Beyond T2 with three-electron density matrices: HNONH, (8e, 7o)

The model geometry is planar C2v, with these bond lengths in Å: each N–O 1.27; N1–H1, N2–H2 1.04. Angles: N2–O–N1 129°, H1–N1–O 107°. Dihedral: N2–O–N1–H1 0°. H is the Coulomb Hamiltonian of 8 electrons in the 7 natural orbitals of a ¹A₁ CASSCF/cc-pVDZ solution, with 8 inner orbitals (5 a₁, 3 b₂) kept full. This finite model is defined by its integrals in double precision, and its lower bounds say nothing about the continuum.

Orbitals (C2v labels; main atomic weights):
1 (b₁): π(N–O); O 2p 72%, N 2p 28%
2 (a₁): σ(N–O); O 2p 54%, N 2p 30%
3 (b₂): σ(N–O); O 2p 49%, N 2p 48%
4 (a₂): nonbonding π; N 2p 99%
5 (b₁): π*(N–O); N 2p 72%, O 2p 28%
6 (a₁): σ*(N–O); N 2p 51%, O 2s 21%
7 (b₂): σ*(N–O); N 2p 41%, O 2p 38%

The determinant Φ with occupations |2222000⟩ lies at −184.6869 hartree. E is H's lowest singlet eigenvalue, in millihartree (mEh) from there, and −E will be called the correlation energy. How much of the gap that the two-electron conditions leave do the four three-electron conditions close, and which of them matter?

Energy bounds are rounded outwards (lower ones down, upper ones up). The gaps and percentages that follow come from the printed numbers, except the last sentence's shares, which are rounded to add up to 100%.

⟨H⟩ is linear in the one- and two-electron density matrices (the moments), so its minimum under conditions that every state obeys is a lower bound, here certified in interval arithmetic. The minimizing moments are called the optimum. With annihilators a, occupations n = a†a and their total N, ⟨B†B⟩ ≥ 0 for any linear combination B of monomials aa (D), a†a† (Q) or a†a (G). For aaa (T1) or a†aa (T2), the three-electron terms cancel in ⟨B†B + BB†⟩ ≥ 0. The moments are spin-invariant, and obey the sum rules ⟨X(N − 8)⟩ = ⟨XS_z⟩ = 0 for X = 1 or a†a.

Full CI (136 ¹A₁ functions) gives a state Ψ with the leading weights |2222000⟩ 0.863, |2220200⟩ 0.091, |1212101⟩ 0.0073, |2211110⟩ 0.0072, |1122110⟩ 0.0058, |2112011⟩ 0.0056. Ψ proves E ≤ −168.7374 and is numerically exact, so a lower bound's gap to that is its own slack. With two-electron moments alone:
conditions | E ≥ | gap | gap over −E | seconds
DQG | −181.12 | 12.3826 | 7.3% | 0.3
DQG+T1 | −173.73 | 4.9926 | 3.0% | 0.4
DQG+T1+T2 | −169.588 | 0.8506 | 0.50% | 1.4

T1 and T2 each ask only that a sum of two squares be positive. With three-electron moments as further unknowns, each square can be held positive alone: ⟨B†B⟩ ≥ 0 for B of type aaa (D3) and a†a†a† (Q3), which add up to T1, and a†aa (E3) and a†a†a (F3), which add up to T2. The sum rules, now also with X = a†a†aa, tie the 56 electron triples to the 28 pairs. The unknowns grow from 197 to 1,995, and the new conditions are matrices of these sizes, by spatial symmetry.
operators | a₁ | a₂ | b₁ | b₂
D3, Q3, spin 1/2 | 28 | 28 | 28 | 28
D3, Q3, spin 3/2 | 8 | 11 | 8 | 8
E3, F3, spin 1/2 | 86 | 85 | 86 | 86
E3, F3, spin 3/2 | 36 | 39 | 36 | 36

Each line below adds some of them to DQG+T1+T2. An eigenvalue is the least value of a condition's mean square over B with coefficients of norm 1, and the last column has those below −10⁻⁵ of the conditions left out, at the optimum found. That optimum is uncertified. Its three-electron moments do not enter ⟨H⟩ and need not be unique, so one violated inequality can sometimes be mended at no cost, even where the whole condition cannot.
added | E ≥ | gap over −E | share of the DQG+T1+T2 gap closed | seconds | eigenvalues
D3 and Q3 | −169.588 | 0.50% | 0% | 15 | E3 −0.0034, F3 −0.0036
E3 | −169.138 | 0.24% | 53% | 17 | Q3 −0.0010, F3 −0.0018
F3 | −168.8430 | 0.063% | 88% | 20 | D3 −0.00034, Q3 −0.00003, E3 −0.00045
E3 and F3 | −168.7758 | 0.023% | 95% | 25 | Q3 −0.00002
all four | −168.7720 | 0.021% | 96% | 23 | –

With D3 and Q3, the optimum violates F3, for example on orbitals 3 [σ(N–O)], 4 [nonbonding π], 5 [π*(N–O)] and 7 [σ*(N–O)]. Take B₁ = a†₅↑a†₅↓a₄↓, B₂ = n₅↓a†₄↑, B₃ = a†₃↑a†₄↑a₇↑ and B₄ = a†₃↓a†₄↑a₇↓.
rounded mean of | Ψ | optimum
B₁†B₁ = n₄↓(1−n₅↑)(1−n₅↓) = n₄↓ − n₄↓n₅↑ − n₄↓n₅↓ + n₄↓n₅↑n₅↓ | 0.87738 | 0.87718
B₂†B₂ = (1−n₄↑)n₅↓ | 0.09472 | 0.09436
B₃†B₃ = (1−n₃↑)(1−n₄↑)n₇↑ | 0.00096 | 0.00092
B₄†B₄ = (1−n₃↓)(1−n₄↑)n₇↓ | 0.00094 | 0.00069
B₁†B₂ = a†₄↓a₅↓a₅↑a†₄↑a†₅↓a₅↓ = −a†₄↑a†₄↓a₅↓a₅↑ | 0.28448 | 0.28342
B₁†B₃ = a†₄↓a₅↓a₅↑a†₃↑a†₄↑a₇↑ = a†₃↑a†₄↑a†₄↓a₇↑a₅↓a₅↑ | 0.01616 | 0.01707
B₁†B₄ = a†₄↓a₅↓a₅↑a†₃↓a†₄↑a₇↓ = a†₃↓a†₄↑a†₄↓a₇↓a₅↓a₅↑ | 0.01616 | 0.01707
B₂†B₃ = −(1−n₄↑)n₅↓a†₃↑a₇↑ | 0.00443 | 0.00446
B₂†B₄ = −(1−n₄↑)n₅↓a†₃↓a₇↓ | 0.00445 | 0.00447
B₃†B₄ = −(1−n₄↑)a†₃↓a†₇↑a₇↓a₃↑ | 0.00038 | 0.00013
For B = 2B₁ − 5B₂ − 7B₃ − 8B₄, the last column gives ⟨B†B⟩ = 4×0.87718 + 25×0.09436 + 49×0.00092 + 64×0.00069 − 20×0.28342 − 28×0.01707 − 32×0.01707 + 70×0.00446 + 80×0.00447 + 112×0.00013 = −0.05128, against 0.03418 in Ψ. T2 lets this pass, because the optimum's ⟨BB†⟩ is about 102, which makes up for it. Imposing this 4×4 block alone gains next to nothing.

With E3, the optimum violates F3, for example on orbitals 1 [π(N–O)], 2 [σ(N–O)], 4 [nonbonding π] and 5 [π*(N–O)]. Take B₁ = a†₅↑a†₅↓a₂↓, B₂ = a†₄↑a†₄↓a₂↓ and B₃ = a†₁↑a†₁↓a₂↓.
rounded mean of | Ψ | optimum
B₁†B₁ = n₂↓(1−n₅↑)(1−n₅↓) = n₂↓ − n₂↓n₅↑ − n₂↓n₅↓ + n₂↓n₅↑n₅↓ | 0.87066 | 0.87036
B₂†B₂ = n₂↓(1−n₄↑)(1−n₄↓) | 0.09265 | 0.09231
B₃†B₃ = (1−n₁↑)(1−n₁↓)n₂↓ | 0.00487 | 0.00457
B₁†B₂ = n₂↓a†₄↑a†₄↓a₅↓a₅↑ | −0.28205 | −0.28196
B₁†B₃ = n₂↓a†₁↑a†₁↓a₅↓a₅↑ | −0.06172 | −0.06166
B₂†B₃ = n₂↓a†₁↑a†₁↓a₄↓a₄↑ | 0.01977 | 0.01893
For B = 2B₁ + 5B₂ + 7B₃, the last column gives ⟨B†B⟩ = 4×0.87036 + 25×0.09231 + 49×0.00457 − 20×0.28196 − 28×0.06166 + 70×0.01893 = −0.02746, against 0.05226 in Ψ. T2 lets this pass, because the optimum's ⟨BB†⟩ is about 0.73, which makes up for it. Imposing this 3×3 block alone gains next to nothing.

With F3, the optimum violates E3, for example on orbitals 1 [π(N–O)], 2, 3 [σ(N–O)], 4 [nonbonding π] and 6, 7 [σ*(N–O)]. Take B₁ = a†₄↓a₂↓a₂↑, B₂ = a†₄↓a₃↓a₃↑, B₃ = a†₄↓a₇↓a₇↑ and B₄ = a†₁↓a₇↓a₆↑.
rounded mean of | Ψ | optimum
B₁†B₁ = n₂↑n₂↓(1−n₄↓) = n₂↑n₂↓ − n₂↑n₂↓n₄↓ | 0.096048 | 0.096080
B₂†B₂ = n₃↑n₃↓(1−n₄↓) | 0.092992 | 0.092998
B₃†B₃ = (1−n₄↓)n₇↑n₇↓ | 0.000485 | 0.000410
B₄†B₄ = (1−n₁↓)n₆↑n₇↓ | 0.000196 | 0.000208
B₁†B₂ = (1−n₄↓)a†₂↑a†₂↓a₃↓a₃↑ | 0.000557 | 0.000566
B₁†B₃ = (1−n₄↓)a†₂↑a†₂↓a₇↓a₇↑ | −0.002222 | −0.002205
B₁†B₄ = a†₂↑a†₂↓a₄↓a†₁↓a₇↓a₆↑ = −a†₁↓a†₂↑a†₂↓a₇↓a₆↑a₄↓ | 0.000476 | 0.000441
B₂†B₃ = (1−n₄↓)a†₃↑a†₃↓a₇↓a₇↑ | −0.005800 | −0.005837
B₂†B₄ = a†₃↑a†₃↓a₄↓a†₁↓a₇↓a₆↑ = −a†₁↓a†₃↑a†₃↓a₇↓a₆↑a₄↓ | 0.000932 | 0.000967
B₃†B₄ = −n₇↓a†₁↓a†₇↑a₆↑a₄↓ | −0.000140 | −0.000133
For B = B₁ + 2B₂ + 33B₃ + 9B₄, the last column gives ⟨B†B⟩ = 0.096080 + 4×0.092998 + 1089×0.000410 + 81×0.000208 + 4×0.000566 − 66×0.002205 + 18×0.000441 − 132×0.005837 + 36×0.000967 − 594×0.000133 = −0.018592, against 0.060993 in Ψ. T2 lets this pass, because the optimum's ⟨BB†⟩ is about 1030, which makes up for it. Imposing this 4×4 block alone gains next to nothing.

The optima can be compared with Ψ. In this selection, n with no arrow counts both spins, and S is an orbital's spin.
rounded mean of | Ψ | all four | DQG+T1+T2 | DQG
n₁ | 1.975 | 1.975 | 1.974 | 1.967
n₂ | 1.975 | 1.975 | 1.974 | 1.970
n₃ | 1.966 | 1.966 | 1.965 | 1.962
n₄ | 1.802 | 1.802 | 1.802 | 1.800
n₅ | 0.222 | 0.222 | 0.222 | 0.227
n₆ | 0.035 | 0.035 | 0.036 | 0.041
n₇ | 0.026 | 0.026 | 0.026 | 0.032
a†₅↑a†₅↓a₄↓a₄↑ | −0.284 | −0.284 | −0.283 | −0.286
a†₆↑a†₆↓a₂↓a₂↑ | −0.066 | −0.066 | −0.067 | −0.082
a†₅↑a†₅↓a₁↓a₁↑ | −0.063 | −0.063 | −0.063 | −0.076
S₁·S₅ | −0.009 | −0.009 | −0.009 | −0.006
S₃·S₇ | −0.008 | −0.008 | −0.008 | −0.007

So −168.7720 ≤ E ≤ −168.7374. The three-electron conditions divide the gap by about 0.8506/0.0346 = 25, for 16 times the run time. What is left is the sum of the certificate's squares in Ψ. In the one found, before rounding, F3 holds 64%, E3 holds 30% and Q3 holds 6%.